A one-dimensional cluster A₂B₂ with contact forces

The real line holds two bosons A of mass 3 and two bosons B of mass 2. H = Σpᵢ²/2mᵢ + Σgᵢⱼδ(xᵢ − xⱼ) over six pairs (ħ = 1), where g(AA) = 1, g(AB) = −1 and g(BB) = −1. Is A₂B₂ stable, and where is the bottom E of its spectrum?

Decimal bounds, including those on the margin of stability, are rounded outwards (lower ones down, upper ones up). Percentages come from the printed bounds.

A pair of reduced mass μ has the cusp exp(−κ|x|), with κ = −μg: κ(AA) = −1 × 3/2 = −3/2, κ(AB) = 1 × 6/5 = 6/5 and κ(BB) = 1 × 1 = 1. So AB is bound at −½ × 6/5 × 1 = −3/5 and B₂ is bound at −½ × 1 × 1 = −1/2.

Hall–Post: the internal kinetic energy is the sum of the pairs' relative ones with weights (mᵢ + mⱼ)/10, and each weight divides that pair's energy. Dropping the AA repulsion leaves E ≥ −4 × (3/5)/(1/2) − (1/2)/(2/5) = −121/20 = −6.0500.

Barta: E is at least the least Hψ/ψ of any positive ψ. The product ψ of the six cusps cancels every δ, and decays in each gap at the rate a = Σκ of the pairs spanning it. With vᵢ = −∂ᵢ ln ψ/mᵢ, the four orderings up to reflection have
ordering | a | v | Hψ/ψ = −Σ½mv² | probability, rounded to sum to 1
AABB | 9/10, 24/5, 17/5 | −3/10, −13/10, 7/10, 17/10 | −27/200 − 507/200 − 49/100 − 289/100 = −121/20 | 0.1158
ABAB | 9/10, 19/10, 17/5 | −3/10, −1/2, −1/2, 17/10 | −27/200 − 1/4 − 3/8 − 289/100 = −73/20 | 0.2927
ABBA | 9/10, 19/10, 9/10 | −3/10, −1/2, 1/2, 3/10 | −27/200 − 1/4 − 1/4 − 27/200 = −77/100 | 0.5528
BAAB | 17/5, 19/10, 17/5 | −17/10, 1/2, −1/2, 17/10 | −289/100 − 3/8 − 3/8 − 289/100 = −653/100 | 0.0387
The least value, in BAAB, proves E ≥ −653/100 = −6.5300. The probabilities go as 1/Πa, halved for ABBA and BAAB with no separate mirror image, and averaging with their unrounded values gives E ≤ −2.4475.

The v need not be a gradient. Squaring ∂ᵢ + mᵢvᵢ proves E ≥ −max Σ½mv² whenever the separation speeds of two neighbours, before and after their exchange, add up to at least −2g: −2 for AA, 2 for AB and 2 for BB. The optimum rounds to this, with v reversed and negated in mirror images.
ordering | v | Σ½mv²
AABB | −0.06, −1.06, 0.35, 1.35 | 3.6358
ABAB | −0.8, −0.5, 0.09, 1.57 | 3.68705
ABBA | −1.02, −0.5, 0.5, 1.02 | 3.6212
BAAB | −1.2, 0.5, −0.5, 1.2 | 3.63
In ABAB, for instance, AB has 0.3 + 1.7 = 2 with BAAB, BA has 0.59 + 1.41 = 2 with AABB and AB has 1.48 + 0.52 = 2 with ABBA. Hence E ≥ −3.68705.

For an upper bound, let the rate in a gap depend freely on the two groups that it separates: a = 2 for A–AB₂, 3.1 for B–A₂B, 4.4 for A₂–B₂ and 2.8 for AB–AB.
ordering | probability, rounded to sum to 1 | v | Σ½mv² | contacts Σga
AABB | 0.2327 | −2/3, −0.8, 0.65, 1.55 | 4.452 | 2 − 4.4 − 3.1 = −5.5
ABAB | 0.3658 | −2/3, −0.4, −0.1, 1.55 | 3.244 | −2 − 2.8 − 3.1 = −7.9
ABBA | 0.2835 | −2/3, −0.4, 0.4, 2/3 | 1.653 | −2 − 2.8 − 2 = −6.8
BAAB | 0.1180 | −1.55, 0.1, −0.1, 1.55 | 4.835 | −3.1 + 2.8 − 3.1 = −3.4
The unrounded entries give E ≤ −3.2366, and sums of 3, 8 and 24 such functions, with identical particles told apart and then symmetrized, give −3.3178, −3.3498 and −3.3611 (0.93 s).

Against E ≤ −3.3611, relative gaps are 80% for Hall–Post, 94% for Barta and 8.6% for the unrounded v, whose bound is −3.6494 (7 ms). Dropping the AA repulsion lowers that to −4.358. Uncertified, the optimum's multipliers (and the trial state) give probability 0.333 (0.376) to ABAB, 0.332 (0.264) to AABB and 0.169 (0.241) to ABBA, the trial state's three likeliest orderings, while ⟨δ⟩ is 0.22 (0.65) for AA, 1.48 (1.45) for AB and 1.59 (1.56) for BB.

The same bound on the fragments gives thresholds of at least −2.2663 for A + AB₂, −6/5 for AB + AB, at least −1.1459 for B + A₂B and −1/2 for A₂ + B₂. So A₂B₂ is stable, by at least 1.0948, or about 33% of |E|.